An electron and a repulsive charge in a hard sphere with a square-planar field and a magnetic field

In atomic units and without spin, H = ½(p + A)² + 1/r + 0.04(x⁴ − 6x²y² + y⁴), with A = 0.2(−y, x, 0), in the continuum ball r < 3, with ψ = 0 at its wall. Enclose E, the lowest level with L_z ≡ 1 mod 4 and odd parity in z. Levels are counted within that sector.

Bounds are rounded outwards (lower ones and floors down, upper ones up). Gaps come from the printed numbers.

Split off U = 0.04(x⁴ − 6x²y² + y⁴) + 0.02(x² + y²), which is at least −3.24 in the ball. The rest, including 0.2L_z, separates, and local energies bound its first levels:
level | orbital (m) | at least | with U = −3.24
1 | 3d (1) | 2.582 | −0.658
2 | 5g (−3) | 3.597 | 0.357
3 | 5g (1) | 4.397 | 1.157
4 | 4d (1) | 5.467 | 2.227
5 | 7i (−3) | 5.988 | 2.748
6 | 7i (1) | 6.788 | 3.548
7 | 7i (5) | 7.588 | 4.348

Try f = r²(3 − r)Y(2, 1), where Y(ℓ, m) are normalized spherical harmonics with Condon–Shortley signs.
  (x⁴ − 6x²y² + y⁴)Y(2, 1) = r⁴[−(8√42/231)Y(4, −3) + (4√30030/3003)Y(6, 5) + (4√182/1001)Y(6, −3)], and ⟨r⁴⟩ = 3402/143.
  (x² + y²)Y(2, 1) = r²[(4/7)Y(2, 1) − (2√6/21)Y(4, 1)], and ⟨r²⟩ = 252/55.
With ⟨½p²⟩ = 2 and ⟨1/r⟩ = 1/2, E ≤ 2 + 0.5 + 0.2 + 72/1375 ≤ 2.753, and the variance is 1.649. Temple's bound E ≥ ⟨H⟩ − variance/(ρ − ⟨H⟩) needs a floor ρ under level 2 but above ⟨H⟩, and 0.357 is too low.

To raise it, replace U by sU − 3.24(1 − s), so that every level rises with s. A floor ρ for one level then stays valid at larger s. There, each negative root of (H − ρ)v = μ(H − ρ)²v in a basis gives a floor ρ + 1/μ for one of the levels below (Lehmann). With 168 polynomials, and each s chosen beforehand from their Ritz values:
s | floor used | new floors, from level 1 | seconds, given the matrices
0.2 | 4.348 for level 7 | −0.002, 1.017, 1.815, 2.882, 3.405, 4.207 | 0.009
0.4 | 4.207 for level 6 | 0.649, 1.673, 2.473, 3.535, 4.056 | 0.008
0.55 | 4.056 for level 5 | 1.136, 2.162, 2.965, 4.024 | 0.008
0.85 | 4.024 for level 4 | 2.102, 3.133, 3.950 | 0.008
1 | 3.950 for level 3 | 2.582, 3.616 | 0.008
With ρ = 3.616 as the floor for level 2, the single function f gives E ≥ 2.7524 − 1.649/0.8636 ≥ 0.8. Four orthogonal functions, each normalized, do better:
function | row of H | row of H² | coefficient
r²(3 − r)Y(2, 1) | 2.7524, 0.6221, −0.2477, 0.2629 | 9.2241, 10.2594, −2.0799, 3.4185 | 50
r²(3 − r)(r − 21/10)Y(2, 1) | 0.6221, 6.2120, −0.2017, 0.2537 | 10.2594, 58.7402, −3.0513, 5.1724 | −11
r⁴(3 − r)Y(4, −3) | −0.2477, −0.2017, 4.2490, 0 | −2.0799, −3.0513, 28.9808, −0.2712 | 1
r⁶(3 − r)Y(6, 5) | 0.2629, 0.2537, 0, 9.0614 | 3.4185, 5.1724, −0.2712, 120.5384 | −1
That mixture has ⟨H⟩ ≈ 6920.6112/2623 ≈ 2.6384, ⟨H²⟩ ≈ 18663.6172/2623 ≈ 7.1154 and variance 0.154, so 2.48 ≤ E ≤ 2.64.

Lehmann's lower bound is Temple's for the best mixture. Here it and Ritz's upper bound use polynomials in r, x, y and z that vanish at the wall, and Δ ≈ 1.03 is the distance to level 2.
degree | functions | Lehmann from 3.616 | Ritz | gap/Δ | seconds, given the matrices
3 | 1 | 0.8 | 2.8 | 1.9 | 0.003
4 | 2 | 2.46 | 2.65 | 0.18 | 0.003
5 | 5 | 2.519 | 2.604 | 0.083 | 0.003
6 | 8 | 2.545 | 2.594 | 0.048 | 0.003
7 | 14 | 2.560 | 2.586 | 0.025 | 0.003
9 | 30 | 2.58151 | 2.58235 | 8.2e-4 | 0.003
11 | 55 | 2.58177 | 2.58203 | 2.5e-4 | 0.004
13 | 91 | 2.582002 | 2.582014 | 1.2e-5 | 0.006
16 | 168 | 2.58201117 | 2.58201143 | 2.5e-7 | 0.02
The first floor, 0.357, is below E itself.

The best function has ⟨x⁴ − 6x²y² + y⁴⟩ ≈ −2.44 (f has 0) and ⟨x² + y²⟩ ≈ 2.44 (f has 2.62), and its largest weights are 0.9631 on Y(2, 1), 0.0343 on Y(4, −3), 0.0018 on Y(6, 5), 2.9e-4 on Y(4, 1) and 2.5e-4 on Y(6, −3) (uncertified).

Scaling the applied fields:
factor | steps in s | level 2's floor before | after | lower | upper
0.1 | 1 | 3.813 | 4.134 | 2.40302 | 2.40303
0.3 | 1 | 3.045 | 4.009 | 2.44385 | 2.44386
0.7 | 3 | 1.509 | 3.662 | 2.52547 | 2.52548
1 | 5 | 0.357 | 3.616 | 2.58201 | 2.58202
1.3 | 9 | −0.795 | 3.481 | 2.62606 | 2.62608